The second electron miniband of a CdTe/CdMgTe superlattice with six layers in 18.6 nm

At zero in-plane momentum, an electron's envelope u(z) has H = −(d/dz) p (d/dz) + V, with p = (38.1/m) meV nm² for a relative mass m. These model layers repeat without end:

layer | material | d (nm) | V (meV) | m
1 | Cd0.7Mg0.3Te | 2 | 360 | 0.12
2 | CdTe | 5 | 0 | 0.1
3 | Cd0.7Mg0.3Te | 0.8 | 360 | 0.12
4 | CdTe | 6 | 0 | 0.1
5 | Cd0.7Mg0.3Te | 0.8 | 360 | 0.12
6 | CdTe | 4 | 0 | 0.1

Enclose miniband 2 for all Bloch vectors, in meV.

All bounds are rounded outwards (lower ones down, upper ones up). Widths, gaps and percentages come from the printed bounds.

A free (Neumann) cut lets u jump, so it can only lower the levels. A hard (Dirichlet) one forces u = 0, and can only raise them. Neither leaves any dependence on the Bloch vector. Cutting all six interfaces leaves boxes with levels V + p(jπ/d)², from j = 0 if free and j = 1 if hard. Here p ≈ 317.50, 381.00, 317.50, 381.00, 317.50, 381.00 and pπ²/d² ≈ 783.40, 150.41, 4896.2, 104.45, 4896.2, 235.02. Rounded outwards, the free levels start 0, 0, 0 and the hard ones 105, 151, 236.

Cutting through the middles of layers 1, 3 and 5 leaves three wells.

between layers | lowest free levels ≥ | lowest hard levels ≤
1 and 3 | 48.0, 214.7 | 93.6, 374.7
3 and 5 | 30.9, 151.8 | 78.9, 316.1
5 and 1 | 62.2 | 132.0

Sorted, these put miniband 2 in [48.0, 93.6] and miniband 3 above 62.2, which doesn't separate them.

Each level is certified by a count. A layer's solution with end values u and w gives ⟨H − E⟩ = a(u² + w²) − 2buw, where q = √(|E − V|/p), a = pq cot qd and b = pq/sin qd (hyperbolic if E < V). Adding these forms gives an exact Schur complement, a cyclic matrix in which neighbouring interfaces couple by −b (the last by +b if u is antiperiodic). So the levels below E number Σ ⌊qd/π⌋, over layers with E > V, plus that matrix's negative pivots (Wittrick–Williams).

By Floquet theory the bottom of miniband 2 is the second antiperiodic level. At E = 66.1, with p and q unrounded in the later columns:

layer | E − V | q | qd | a | b
1 | −293.9 | 0.9621 | 1.924 | 318.78 | 91.13
2 | 66.1 | 0.4165 | 2.083 | −89.15 | 182.02
3 | −293.9 | 0.9621 | 0.770 | 472.32 | 360.24
4 | 66.1 | 0.4165 | 2.499 | −212.05 | 264.86
5 | −293.9 | 0.9621 | 0.770 | 472.32 | 360.24
6 | 66.1 | 0.4165 | 1.666 | −15.17 | 159.42

From the interface before layer 1, the diagonal is 303.61, 229.63, 383.17, 260.27, 260.27, 457.15 and the corner entry 159.42. These rounded entries have pivots 304, 202, 219, −331, 472, 0.78, of the same signs as the exact ones, so the count is 0 + 1 = 1 and the bottom is above 66.1.

The top of miniband 2 is the second periodic level. At E = 73.9:

layer | E − V | q | qd | a | b
1 | −286.1 | 0.9493 | 1.899 | 315.23 | 92.36
2 | 73.9 | 0.4404 | 2.202 | −122.67 | 207.85
3 | −286.1 | 0.9493 | 0.759 | 470.39 | 361.15
4 | 73.9 | 0.4404 | 2.642 | −307.80 | 350.56
5 | −286.1 | 0.9493 | 0.759 | 470.39 | 361.15
6 | 73.9 | 0.4404 | 1.762 | −32.42 | 170.90

From the interface before layer 1, the diagonal is 282.81, 192.56, 347.72, 162.59, 162.59, 437.97 and the corner entry −170.90. These rounded entries have pivots 283, 162, 81.7, −1434, 248, −2.1, of the same signs as the exact ones, so the count is 0 + 2 = 2 and the top is below 73.9.

Bisecting on the same count gives the levels for each choice of cut:

cut at | bottom ≥ | top ≤ | excess over the last row's width | time
every interface | 0 | 151 | 1851% | –
every barrier | 48.0 | 93.6 | 489% | 0.9 s
middle of layer 1 only | 65.65 | 75.36 | 25% | 0.3 s on average
middle of layer 2 only | 65.4 | 93.6 | 264% | –
middle of layer 3 only | 51.2 | 83.4 | 316% | –
middle of layer 4 only | 42.7 | 85.2 | 449% | –
middle of layer 5 only | 64.1 | 81.5 | 125% | –
middle of layer 6 only | 65.84 | 75.36 | 23% | –
no cut | 66.12 | 73.86 | – | 0.3 s

The free cut in layer 3 loses about 15 at the bottom. Adding γu² just after it and subtracting γu² just before it changes nothing in the uncut crystal, but makes the bound 62.37 at γ = −140, 66.12 at γ = −290 and 61.01 at γ = −570 meV nm. These γ are chosen from the uncut crystal's edge state, as about half, once and twice its p(du/dz)/u ≈ −286 there.

With no cut, the bottom is also at most 66.13 and the top at least 73.85, so the width lies in [7.72, 7.74]. Miniband 1 ends in [41.69, 41.70], so the gap below lies in [24.42, 24.44]. Miniband 3 starts in [94.09, 94.10], so the gap above lies in [20.23, 20.25].